Lehmann's bounds on two ¹Σg⁺ levels of C₂¹⁰⁺ at R = 0.8 bohr

Two electrons move in the continuum around fixed nuclei: C(1) and C(2) are a distance R apart, where R = 0.8. In atomic units Ĥ = h₁ + h₂ + 1/r₁₂, with h = −∇²/2 − 6/r_C(1) − 6/r_C(2). Energies omit the nuclear repulsion, 36/0.8 = 45. The point group is D∞h, of whose rotations about the z axis only multiples of 45° are used to sort the states. In the sector ¹Σg⁺ (totally symmetric), the levels are E₀ ≤ E₁ ≤ …, with each multiplet counted once. Enclose the lowest few together.

Energy bounds are rounded outwards (lower ones and ρ down, upper ones up), and certified gaps are rounded up. The height above E₀ and its percentage come from the printed bounds.

The states of h below −3.85 are counted by the eigenvalues above 1 of its Birman–Schwinger kernel. Expanding that in 1300 Sturmians, with a bound on the rest, shows that eigenvalue number 28 is at most 0.969, so there are only 27: 5×σg + 4×σu + 3×πu + 2×πg + 2×δg + δu + φu. Gaussian orbitals |i⟩ approximate those, and πu + 2×σg + πg + 2×σu more allow for correlation. Bounds on their residuals prove h ≥ Σ eᵢ|i⟩⟨i| − 3.85(1 − P), where P projects on all 35. These are the main ones used below, with their radius about the centre of charge and their e:

orbital | √⟨r²⟩ | e
1σg | 0.454 | −26.507
1σu | 0.491 | −24.528
2σg | 0.651 | −10.911
3σg | 1.0 | −9.708
2σu | 1.1 | −8.564
4σg | 1.5 | −5.521
5σg | 1.9 | −5.163

Without repulsion a configuration has its bare energy, the sum of its e. A state with an electron outside P is only known to lie above −26.507 − 3.85 = −30.357, a ceiling on every bound from these orbitals. Bazley's projection restores part of the repulsion: by Cauchy–Schwarz, 1/r₁₂ is at least the operator that is (Q r₁₂ Q)⁻¹ on a set Q of configurations and 0 elsewhere, so that replacement lowers every level.

Alone in Q, a configuration is lifted by 1/⟨r₁₂⟩, which is less than its true ⟨1/r₁₂⟩, while the others stay at their bare energies. The lowest few are:

sector | configuration | bare | ⟨r₁₂⟩ | bare + 1/⟨r₁₂⟩ | ⟨1/r₁₂⟩
¹Σg⁺ | (1σg)² | −26.507 − 26.507 = −53.014 | 0.5743 | −51.27 | 2.52
¹Σg⁺ | (1σu)² | −24.528 − 24.528 = −49.056 | 0.6096 | −47.42 | 2.62
¹Σg⁺ | 1σg 2σg | −26.507 − 10.911 = −37.418 | 0.7070 | −36.00 | 2.05
¹Σg⁺ | 1σg 3σg | −26.507 − 9.708 = −36.215 | 1.021 | −35.24 | 1.32
¹Σg⁺ | 1σu 2σu | −24.528 − 8.564 = −33.092 | 1.121 | −32.20 | 1.26
¹Σg⁺ | 1σg 4σg | −26.507 − 5.521 = −32.028 | 1.468 | −31.35 | 0.945
¹Σg⁺ | 1σg 5σg | −26.507 − 5.163 = −31.670 | 1.798 | −31.11 | 0.739

That projection supplies a ρ ≤ Eₙ. Take the lowest n Ritz functions ψ of K correlated Gaussians, with upper bounds λ and residuals r = (Ĥ − λ)ψ. If their matrix of (Ĥ − x)(Ĥ − ρ) has k negative eigenvalues, then at least k levels lie between x and ρ, so Eₙ₋ₖ > x. That is Lehmann's bound. Even with half its kinetic energy, h is certified to stay above −48. So with T the electrons' kinetic energy and any s > 0, Ĥ + c ≥ (T + s)/2 for c = 96 + s/2. Dividing the product by Ĥ + c gives a weighted bound, in which (ρ + c)μ takes the place of ‖r‖² when x is near λ, for a certified μ ≥ 2⟨r|(T + s)⁻¹|r⟩. For comparison, "one by one" estimates the gap from applying that to single functions from the top down, each taking as its ρ the better of the result for the level above and Bazley's bound on it.

¹Σg⁺ has 7·8/2 (σg⊗σg) + 6·7/2 (σu⊗σu) + 4·5/2 (πu⊗πu) + 3·4/2 (πg⊗πg) + 2·3/2 (δg⊗δg) + 1·2/2 (δu⊗δu) + 1·2/2 (φu⊗φu) = 70 configurations. With Q made from the lowest orbitals:

orbitals | size of Q | E₀ ≥ | E₁ ≥ | E₂ ≥
1 | 1 | −51.273 | −49.056 | −37.418
2 | 2 | −51.110 | −46.961 | −37.418
4 | 3 | −51.102 | −46.956 | −37.418
5 | 5 | −51.097 | −46.861 | −36.215
7 | 10 | −51.059 | −46.819 | −35.895
13 | 14 | −51.055 | −46.814 | −35.893
18 | 29 | −51.045 | −46.788 | −35.822
27 | 39 | −51.043 | −46.776 | −35.822
31 | 56 | −50.981 | −46.685 | −35.738
35 | 70 | −50.946 | −46.513 | −35.631

Take n = 2, ρ = −35.64, s = 20 and c = 106. In brackets is each Ritz value's gap to its weighted lower bound, with both rounded outwards:

K | λ₀ | λ₁ | seconds
8 | −50.747 (1.301) | −45.962 (3.137) | 0.4
16 | −50.839 (0.234) | −46.203 (0.375) | 0.8
32 | −50.857 (0.031) | −46.225 (0.044) | 1.9
64 | −50.8599 (0.0019) | −46.2275 (0.0030) | 5.5
128 | −50.86005 (0.00015) | −46.22771 (0.00027) | 18
256 | −50.860062 (0.000020) | −46.227731 (0.000041) | 63

At K = 256, the certified gaps compare with the estimates from the matrix's diagonal alone:

level | ‖r‖²/(ρ − λ) | unweighted gap | μ(ρ + c)/(ρ − λ) | weighted gap | one by one
E₀ | 5.64/15.220062 ≈ 0.37 | 0.38 | 4.07×10⁻⁶·70.36/15.220062 ≈ 1.9×10⁻⁵ | 0.000020 | 5.3×10⁻⁵
E₁ | 6.54/10.587731 ≈ 0.62 | 0.62 | 5.96×10⁻⁶·70.36/10.587731 ≈ 4.0×10⁻⁵ | 0.000041 | 4.0×10⁻⁵

level | leading configurations (uncertified) | best enclosure | height above E₀
E₀ | (1σg)² 93%, (1σu)² 6% | [−50.860082, −50.860062] | —
E₁ | (1σu)² 92%, (1σg)² 6% | [−46.227772, −46.227731] | [4.632290, 4.632351] (±0.00066%)